Cutting a C₁₂H₈ hydrocarbon with three pentagons into fragments: lower bounds in the Hubbard model

The molecule is C₁₂H₈, with the SMILES C=C1C=CC2=C3C=CC=C3C=C12. Its 12 carbons, numbered in that order, have one π orbital each, and the 14 bonds are 1–2–…–12, 2–12, 5–12 and 6–10. The Hamiltonian is H = −t Σ hᵢⱼ + U Σ nᵢ↑nᵢ↓, where hᵢⱼ = Σσ (c†ᵢσ cⱼσ + h.c.) hops along a bond. Here t = 1 and U = 2, so energies are in units of t.

We bound E₀, the lowest energy of this finite lattice model with 12 π electrons, using interacting pieces of at most six atoms.

Bounds are rounded outwards (lower ones down, upper ones up), unless marked “about”. Gaps and percentages come from the printed numbers.

From above, the best determinant found, which breaks spin symmetry with |n↑ − n↓| up to 0.44, gives −9.852 and a Lanczos vector of spin 0 over 853,776 determinants gives E₀ ≤ −10.641, with a hopping energy of −15.1. For a lower bound, put xᵢ = nᵢ − 1 and qᵢ = xᵢ²/2. Since Σxᵢ = 0, the on-site terms equal 2Σqᵢ, and any multiple μΣxᵢ can be subtracted. If H is cut into pieces, E₀ is at least the sum of their lowest eigenvalues, each taken over all electron numbers N and spins S (Anderson's bound).

Start with the pentagons with linking pieces. A linking piece is a bond that those rings miss, with its neighbours if that makes at most six. Each term is shared equally among those of the four pieces that contain it. Here μ = −0.6.

piece | how many | N, S | energy ≥
−h₁₂ − 0.5(h₂₃ + h₂,₁₂) + 2q₁ + q₂ + q₃ + (2/3)q₁₂ + 0.6x₁ + 0.3(x₂ + x₃) + 0.2x₁₂ | 1 | 3, 1/2 | −1.777
−0.5(h₂₃ + h₂,₁₂ + h₅,₁₂) − (h₃₄ + h₄₅) + q₂ + q₃ + q₅ + 2q₄ + (2/3)q₁₂ + 0.3(x₂ + x₃ + x₅) + 0.6x₄ + 0.2x₁₂ | 1 | 5, 1/2 | −3.091
−(h₅₆ + h₁₀,₁₁ + h₁₁,₁₂) − 0.5(h₅,₁₂ + h₆,₁₀) + q₅ + q₆ + q₁₀ + 2q₁₁ + (2/3)q₁₂ + 0.3(x₅ + x₆ + x₁₀) + 0.6x₁₁ + 0.2x₁₂ | 1 | 5, 1/2 | −3.942
−(h₆₇ + h₇₈ + h₈₉ + h₉,₁₀) − 0.5h₆,₁₀ + q₆ + q₁₀ + 2(q₇ + q₈ + q₉) + 0.3(x₆ + x₁₀) + 0.6(x₇ + x₈ + x₉) | 1 | 5, 1/2 | −3.926

So E₀ ≥ −1.777 − 3.091 − 3.942 − 3.926 = −12.736. The pieces' ground states disagree: ⟨h₂,₁₂⟩ is 0.92 in {1, 2, 3, 12} but 1.60 in {2, 3, 4, 5, 12} (the trial state has 0.76), and ⟨q₁₂⟩ is 0.166 in {5, 6, 10, 11, 12} but 0.247 in {1, 2, 3, 12} (the trial state has 0.199). Moving a little of a term to the piece where it contributes the higher energy raises the sum.

The next table tunes the shares, then adds a free-electron piece that spans the whole graph (its minimum is −Σ|one-electron levels|), and then lets overlapping pieces trade terms Sᵢ·Sⱼ, xᵢxⱼ and longer hops that cancel in the sum. Each entry has its own tuned μ. A piece that lies inside a larger one is dropped.

pieces | how many | atoms in each | equal | tuned | free piece | trades | gap/hopping energy | seconds
bonds | 14 | 2 | −22.67 | −22.64 | −14.41 | −14.41 | 25% | 2.7
stars (an atom and its neighbours) | 11 | 3–4 | −13.86 | −12.75 | −12.46 | −12.29 | 11% | 3.4
connected triples | 21 | 3 | −15.60 | −14.77 | −13.09 | −12.84 | 15% | 7.3
pentagons with linking pieces | 4 | 4–5 | −12.70 | −12.41 | −11.91 | −11.73 | 7.2% | 3.1
connected sets of four | 36 | 4 | −15.77 | −12.65 | −12.34 | −11.84 | 7.9% | 38
bonds with all their neighbours | 13 | 4–6 | −13.91 | −12.47 | −12.20 | −11.32 | 4.5% | 54

For the bonds with all their neighbours, the three steps remove 44%, 8% and 27% of the equal shares' gap. Without the free piece, the tuned bonds do worse than simply dropping U, which gives about −15.92.

Here is a whole certificate on the pentagons with linking pieces, with the shares from the column “free piece” rounded. Here μ = −0.15. A piece's slack is its mean in the trial state less its bound.

piece | copies | N, S | energy ≥ | slack
−0.85h₁₂ − 0.45h₂₃ − 0.5h₂,₁₂ + 2(q₁ + q₂) + 0.05q₁₂ + 0.15x₁ | 1 | 4, 1 | −1.430 | 0.106
−0.35h₂₃ − 0.2h₂,₁₂ − 0.8h₃₄ − 0.6h₄₅ − 0.25h₅,₁₂ + 2(q₃ + q₄) + 1.2q₅ + 0.65q₁₂ + 0.15(x₂ + x₃ + x₄) + 0.05x₁₂ | 1 | 4, 0 | −1.607 | 0.265
−0.25(h₅₆ + h₆,₁₀) − 0.3h₅,₁₂ − 0.55h₁₀,₁₁ − 0.65h₁₁,₁₂ + 0.8q₅ + 0.75q₆ + 0.7q₁₀ + 2q₁₁ + 1.3q₁₂ + 0.15(x₅ + x₁₁) + 0.1x₆ | 1 | 5, 1/2 | −1.402 | 0.329
−0.6(h₆₇ + h₉,₁₀) − 0.5h₆,₁₀ − 0.8(h₇₈ + h₈₉) + 1.25q₆ + 2(q₇ + q₈ + q₉) + 1.3q₁₀ + 0.15x₇ + 0.1(x₈ + x₁₀) + 0.2x₉ | 1 | 5, 1/2 | −2.282 | 0.182
−0.15h₁₂ − 0.2(h₂₃ + h₃₄ + h₇₈ + h₈₉) − 0.3h₂,₁₂ − 0.4(h₄₅ + h₆₇ + h₉,₁₀) − 0.75h₅₆ − 0.45(h₅,₁₂ + h₁₀,₁₁) − 0.25h₆,₁₀ − 0.35h₁₁,₁₂ + 0.05(x₆ + x₈ + x₁₀) − 0.05x₉ + 0.1x₁₂ | 1 | free | −5.269 | 0.466

So E₀ ≥ −1.430 − 1.607 − 1.402 − 2.282 − 5.269 = −11.990. The slacks add up to 1.348, which is this certificate's gap up to rounding, and 35% of that lies in the free piece. The best entry in the table of all the cuts gives −11.32 ≤ E₀ ≤ −10.641.